Temple's bound by hand for the lowest S level of charges −1, −1, +3 with masses 5, 1, ∞

Particles 1, 2 and 3 have charges −1, −1, +3 and masses 5, 1, ∞, and move in continuous space. With ħ = 1,
H = p₁²/10 + p₂²/2 − 3/r₁ − 3/r₂ + 1/r₁₂,
where r₁ and r₂ are measured from particle 3.
The S sector has L = 0 and even parity. Its continuum starts at E∞ = −22.5, the 1s energy of the pair (1, 3). Enclose its lowest level E₁ with a single exponential, relative to the binding energy B = E∞ − E₁.

Bounds are rounded outwards (lower ones down, upper ones up). Gaps and the final percentages come from the printed numbers.

The next level. Removing the positive term 1/r₁₂ lowers the first levels to −27 (1s1s), −23.625 (1s2s) and −23 (1s3s). On 1s1s and 1s2s, r₁₂ has the matrix D ≈ [0.5128, −0.1836; −0.1836, 2.003], and by Cauchy–Schwarz 1/r₁₂ is at least the operator that is D⁻¹ on them and 0 elsewhere (Bazley's projection). Adding D⁻¹ to their energies gives [−24.984, 0.185; 0.185, −23.109], with eigenvalues −25.002 and −23.091. 1s3s and the higher states stay put, so, rounding down, E₂ ≥ −23.1. With no level in between, (H − E₁)(H + 23.1) ≥ 0, which is Temple's E₁ ≥ ⟨H⟩ − σ²/(−23.1 − ⟨H⟩) for a state with ⟨H⟩ < −23.1 and variance σ².

An uncorrelated function. Take φ = exp(−15r₁ − 2r₂), with θᵢ the angle at particle i:
Hφ/φ = −24.5 − 1/r₂ + 1/r₁₂.
Here ⟨1/r₂⟩ = 2 and ⟨1/r₁₂⟩ = 9570/4913, so ⟨H⟩ ≈ −24.5000 − 2.0000 + 1.9479 = −24.5521, which rounds up to −24.552. Also ⟨1/r₁₂²⟩ ≈ 7.230, ⟨1/r₂²⟩ = 8 and ⟨1/(r₂r₁₂)⟩ = 1920/289. The covariances of 1/r₂ and 1/r₁₂ are
[4.00, 2.75; 2.75, 3.44].
Weighted by the coefficients in Hφ/φ, the diagonal gives 4.00 + 3.44 and the cross terms −5.50, so σ² ≈ 1.94. Subtracting 1.94/1.452 gives −25.889 ≤ E₁ ≤ −24.552.

A correlated function. Take φ = exp(−15r₁ − 2.6r₂ + 0.4r₁₂):
Hφ/φ = −25.976 − 0.4/r₂ + 0.52/r₁₂ + 1.2 cos θ₁ + 1.04 cos θ₂.
Here ⟨1/r₂⟩ ≈ 2.2123, ⟨1/r₁₂⟩ ≈ 2.1201, ⟨cos θ₁⟩ = 9685/57646 and ⟨cos θ₂⟩ = 55875/57646, so ⟨H⟩ ≈ −25.97600 − 0.88492 + 1.10245 + 0.20161 + 1.00805 = −24.54881, which rounds up to −24.548. The covariances of 1/r₂, 1/r₁₂, cos θ₁ and cos θ₂ are
[4.993, 3.204, 0.2136, −0.1234; 3.204, 3.945, −0.01834, −0.1058; 0.2136, −0.01834, 0.3254, −0.007055; −0.1234, −0.1058, −0.007055, 0.009884].
Weighted by the coefficients in Hφ/φ, the diagonal gives 0.7989 + 1.0667 + 0.4686 + 0.0107 and the cross terms −1.5902, so σ² ≈ 0.755. Subtracting 0.755/1.448 gives −25.070 ≤ E₁ ≤ −24.548.

For scale, a separate calculation with 111 Hylleraas terms gives −24.56618 ≤ E₁ ≤ −24.56601, whose upper end gives B ≈ 2.07. These are several choices of exp(−αr₁ − βr₂ + γr₁₂), some tuned on a coarse grid:
choice | α, β, γ | E₁ ≤ | σ² | E₁ ≥ | gap/B
hydrogenic | 15, 3, 0 | −24.152 | 6.97 | −30.78 | 3.2
tuned for ⟨H⟩ at γ = 0 | 15, 2, 0 | −24.552 | 1.94 | −25.889 | 0.65
tuned for Temple at γ = 0 | 15, 2, 0 | −24.552 | 1.94 | −25.889 | 0.65
tuned for ⟨H⟩ | 15, 2.2, 0.15 | −24.559 | 1.2781 | −25.436 | 0.42
tuned for Temple | 15, 2.6, 0.4 | −24.548 | 0.755 | −25.070 | 0.25
exact cusps | 15, 3, 5/6 | −24.506 | 1.987 | −25.920 | 0.68

One more term, ψ = (1 + t f) exp(−15r₁ − 2.6r₂ + 0.4r₁₂), with t chosen for the lower bound:
f | t | E₁ ≤ | σ² | E₁ ≥ | gap/B
r₁₂² | −0.088 | −24.52739 | 0.6732 | −25.000 | 0.23
r₁r₂ cos θ₃ | 0.34 | −24.555 | 0.501 | −24.900 | 0.17
r₂² | 0.25 | −24.534 | 0.6914 | −25.017 | 0.23
The table leaves out f = r₁₂, (r₁ − r₂)², r₁r₂, r₁, r₂ and (r₁₂ − r₂), each of which removes under 3% of the lower bound's error. For f = r₁r₂ cos θ₃, in Lehmann's form, E₁ ≥ −23.1 + ‖(H + 23.1)ψ‖²/⟨ψ|H + 23.1|ψ⟩ ≈ −23.1 − (2.854 − 1.365t + 1.964t²)/(1.449 + 0.03675t − 0.06429t²), which at t = 0.34 is at least −24.900.

Measured from −24.56601, that function's upper bound is 0.53% of B higher and its lower bound 16% lower, against 120% without repulsion. Bazley's small matrix itself gives E₁ ≥ −25.01, which is 21% lower.